Bounds from closed walks for the mass-imbalanced Hubbard model on a two-dimensional net with four-rings, 8-rings and four sites per cell at n = 1

Spin-½ electrons move on an infinite two-dimensional lattice with sites A, B, C and D in each cell. Each cell's bonds, with the far end's cell offset in brackets, are of three types:
  α: A–B, B–C
  β: A–D, C–D
  γ: B–C(1,0), A–B(0,1)
Coordination numbers are 3 for A and C, 4 for B, and 2 for D.

  H = Σ_bonds [−t↑ T↑_ij − t↓ T↓_ij] + Σ_sites U d_i,

with T↑_ij = c†_i↑ c_j↑ + h.c., T↓_ij = c†_i↓ c_j↓ + h.c., n_i = n_i↑ + n_i↓ and d_i = n_i↑ n_i↓. Here t↑ = 1, t↓ = 0.4 and U = 8. There is n = 1 electron per site, with any magnetization, and e is the ground-state energy per site. What do closed walks prove about e and ⟨d⟩?

Bounds are rounded outwards (lower ones down, upper ones up). Gaps come from the printed bounds, as does the percentage after “at least”, which is rounded down.

The Langer–Mattis bound. The lattice is bipartite, with A and C on one side and B and D on the other, so averaging over particle–hole conjugation makes every ⟨n_iσ⟩ = ½. Then b_iσ = (2n_i,−σ − 1)c_iσ has {b, b†} = 1 and ⟨{c, b†}⟩ = 0, so c and b obey Pauli's principle as two orbitals would. Since d = (c†b + b†c)/4 + n_σ/2, H is quadratic in them apart from U/4 per site, and a level ε of the spin-up hopping matrix gives the block [[ε, 10/7], [10/7, 0]] for spin up and 0.4 times that for spin down, with U shared in the ratio of the hoppings. Filling the negative levels gives
  e ≥ 2 − avg √(0.49ε² + 4),
where avg is the mean over that matrix's spectrum. The Fermi sea of the mean hopping in a staggered magnetic field ±Δ has ⟨d_i⟩ = ¼ − m_i², m_i being its staggered shift of ⟨n_i↑⟩. With |U|m² ≥ 2Δm − Δ²/|U|,
  e ≤ 2 + Δ²/8 − avg √(0.49ε² + Δ²).

At wave vector k the levels solve ε⁴ − (6 + 2 cos k₁ + 2 cos k₂)ε² + 2 − 2 cos(k₁ + k₂) = 0. Let w count the walks of j steps to each site. Then Σw², averaged over the start, is M_2j = avg ε^2j.
  From A (and likewise C), by j:
    1: 1 on B, D, B(0,1). Σw² = 3.
    2: 3 on A; 2 on C; 1 on A(0,−1), A(0,1), C(0,1), C(1,0), C(1,1). Σw² = 18.
    3: 7 on B; 6 on B(0,1); 5 on D; 2 on B(−1,0), D(0,1); 1 on B(−1,1), B(0,−1), D(0,−1), B(0,2), B(1,0), D(1,0), B(1,1), D(1,1). Σw² = 126.
    4: 18 on A; 14 on C; 9 on 4 sites; 8 on C(1,1); 3 on A(−1,0), A(1,0); 2 on 4 sites; 1 on 10 sites. Σw² = 952.
    5: 50 on B; 44 on B(0,1); 32 on D; 21 on B(−1,0); 18 on D(0,1); 14 on 3 sites; 13 on B(0,−1); 12 on B(0,2), D(1,0); 11 on D(0,−1); 10 on D(1,1); 5 on D(−1,0); 4 on B(−1,−1); 3 on B(1,2); 2 on 7 sites; 1 on 9 sites. Σw² = 7578.
  From B, by j:
    1: 1 on A(0,−1), A, C, C(1,0). Σw² = 4.
    2: 4 on B; 2 on D; 1 on B(−1,0), B(0,−1), D(0,−1), B(0,1), B(1,0), D(1,0). Σw² = 26.
    3: 7 on A, C; 6 on A(0,−1), C(1,0); 2 on C(0,−1), A(1,0); 1 on A(−1,−1), A(−1,0), C(−1,0), A(0,−2), A(0,1), C(0,1), A(1,−1), C(1,−1), C(1,1), C(2,0). Σw² = 188.
    4: 26 on B; 14 on D; 10 on 4 sites; 8 on D(0,−1), D(1,0); 3 on B(−1,−1), B(1,1); 2 on 5 sites; 1 on 8 sites. Σw² = 1446.
    5: 50 on A, C; 44 on A(0,−1), C(1,0); 21 on C(0,−1), A(1,0); 14 on 6 sites; 13 on C(−1,0), A(0,1); 12 on A(0,−2), C(2,0); 4 on C(−1,−1), A(1,1); 3 on A(−1,−2), C(2,1); 2 on 6 sites; 1 on 10 sites. Σw² = 11640.
  From D, by j:
    1: 1 on A, C. Σw² = 2.
    2: 2 on B, D; 1 on B(−1,0), B(0,1). Σw² = 10.
    3: 5 on A, C; 2 on A(0,−1), C(1,0); 1 on A(−1,−1), A(−1,0), C(−1,0), A(0,1), C(0,1), C(1,1). Σw² = 64.
    4: 14 on B; 10 on D; 8 on B(−1,0), B(0,1); 2 on D(−1,0), B(−1,1), B(0,−1), D(0,−1), D(0,1), B(1,0), D(1,0); 1 on B(−2,0), B(−1,−1), D(−1,−1), B(0,2), B(1,1), D(1,1). Σw² = 458.
    5: 32 on A, C; 18 on A(0,−1), C(1,0); 12 on A(−1,0), C(0,1); 11 on C(−1,0), A(0,1); 10 on A(−1,−1), C(1,1); 5 on C(0,−1), A(1,0); 2 on 8 sites; 1 on 8 sites. Σw² = 3516.
Carried on to j = 6, this gives M_2 = (2 × 3 + 4 + 2)/4 = 3, M_4 = (2 × 18 + 26 + 10)/4 = 18, M_6 = (2 × 126 + 188 + 64)/4 = 126, M_8 = (2 × 952 + 1446 + 458)/4 = 952, M_10 = 7578 and M_12 = 62676.

In x = ε², the square root has negative even derivatives and positive odd ones. So Gauss's quadrature overestimates its mean, and Radau's, with an extra node at x = 0, underestimates it.
  One Gauss node, at M_2: e ≥ 2 − √(0.49 × 3 + 4) ≥ −0.3389.
  One Radau node, at M_4/M_2 = 6 with weight M_2²/M_4 = 0.5, and Δ = 3.8: 2 + 1.805 − (0.5) × 3.8 − (0.5)√(0.49 × 6 + 14.44) gives e ≤ −0.1794.
More nodes are zeros of the orthogonal polynomials P_(j+1) = εP_j − a_j P_(j−1), with a_j = 3, 3, 2, 26/9, 683/234, 32483/17758. Each sum is of weight × square root, and its bound is certified from unrounded values.
  Gauss, to M_6: x² − 8x + 6 = 0 at 0.837722 and 7.162278; 0.658114 × 2.100115 + 0.341886 × 2.740350 ≈ 2.319002, so e ≥ −0.3191.
  Radau, to M_8, Δ = 3.8: 9x² − 98x + 210 = 0 at 2.93274 and 7.95615; 0.37143 × 3.80000 + 0.39834 × 3.98460 + 0.23023 × 4.28235 ≈ 3.98459, so e ≤ −0.1795.
  Gauss, to M_10: 234x³ − 3231x² + 10924x − 4098 = 0 at 0.42752, 4.74232 and 8.63785; 0.53133 × 2.05170 + 0.32741 × 2.51470 + 0.14126 × 2.86924 ≈ 2.31878, so e ≥ −0.3188.
  Radau, to M_12, Δ = 3.8: 2049x³ − 32040x² + 136467x − 123338 = 0 at 1.23215, 5.46420 and 8.94054; 0.26337 × 3.80000 + 0.33022 × 3.87863 + 0.29929 × 4.13732 + 0.10712 × 4.33830 ≈ 3.98458, so e ≤ −0.1795.
Walks of 16, 24 or 32 steps give −0.3188 ≤ e ≤ −0.1795, in <0.1 s. By Radau's rule the lower formula is at most −0.3187.

Anderson's bound instead spreads one cell of H − μN over equivalent terms of an operator h on the sites A00 A01 B01 C01 D01 C11, numbered from 1, and takes its lowest level over all particle numbers. Sites are named by position, so B10 is site B of cell (1,0). The best weights, at μ = 4, round to
  h = −0.8(T↓_23 + T↓_34)/2 − 0.8(T↓_25 + T↓_45)/2 − 0.8(T↓_13 + T↓_36)/2 − 2(T↑_23 + T↑_34)/2 − 2(T↑_25 + T↑_45)/2 − 2(T↑_13 + T↑_36)/2 + 5.26(d_1 + d_6)/2 + 10.74(d_2 + d_4)/2 + 8 d_3 + 8 d_5 − 2.63(n_1 + n_6)/2 − 5.37(n_2 + n_4)/2 − 4 n_3 − 4 n_5.
With 0, 1, 2, … electrons the lowest levels are about 0.00, −5.63, −9.92, −12.61, −14.73, −16.12, −17.224, −16.12, −14.73, −12.61, −9.92, −5.63, 0.00. The proved minimum gives e ≥ [−17.2240 + 4 × 4]/4 = −0.3060.
Below, U varies, and the best bounds' gap is relative to |upper bound|. Where it is lower, the upper bound is from a state with the down spins frozen on one sublattice.
U | Langer–Mattis | cluster | upper bound | gap
2 | −0.6816 | −0.7441 | −0.5583 | 22%
4 | −0.5042 | −0.5210 | −0.3375 | 49%
8 | −0.3188 | −0.3060 | −0.1795 | 70%
16 | −0.1762 | −0.1612 | −0.0916 | 76%
32 | −0.0909 | −0.0817 | −0.0466 | 75%
The cluster is better at U = 8, 16 and 32. At large U the two formulas tend to −2.94/|U| and −1.47/|U|.

At U = 8, a matrix-product state of bond dimension 120 on independent strips improves the upper bound to −0.2164, so at least 26% of the gap between the two 32-step bounds lies on the upper side. Thus −0.3060 ≤ e ≤ −0.2164. The lower bound comes from the cluster, as worked above. Since e is concave in U with slope ⟨d⟩, the chord to U = 16 gives ⟨d⟩ ≥ (−0.1612 + 0.2164)/8 ≥ 0.006, and that to U = 4 gives ⟨d⟩ ≤ (−0.2164 + 0.5042)/4 ≤ 0.072. Uncertified, the lower formula's slope is 0.031, and the best trial state has 0.024.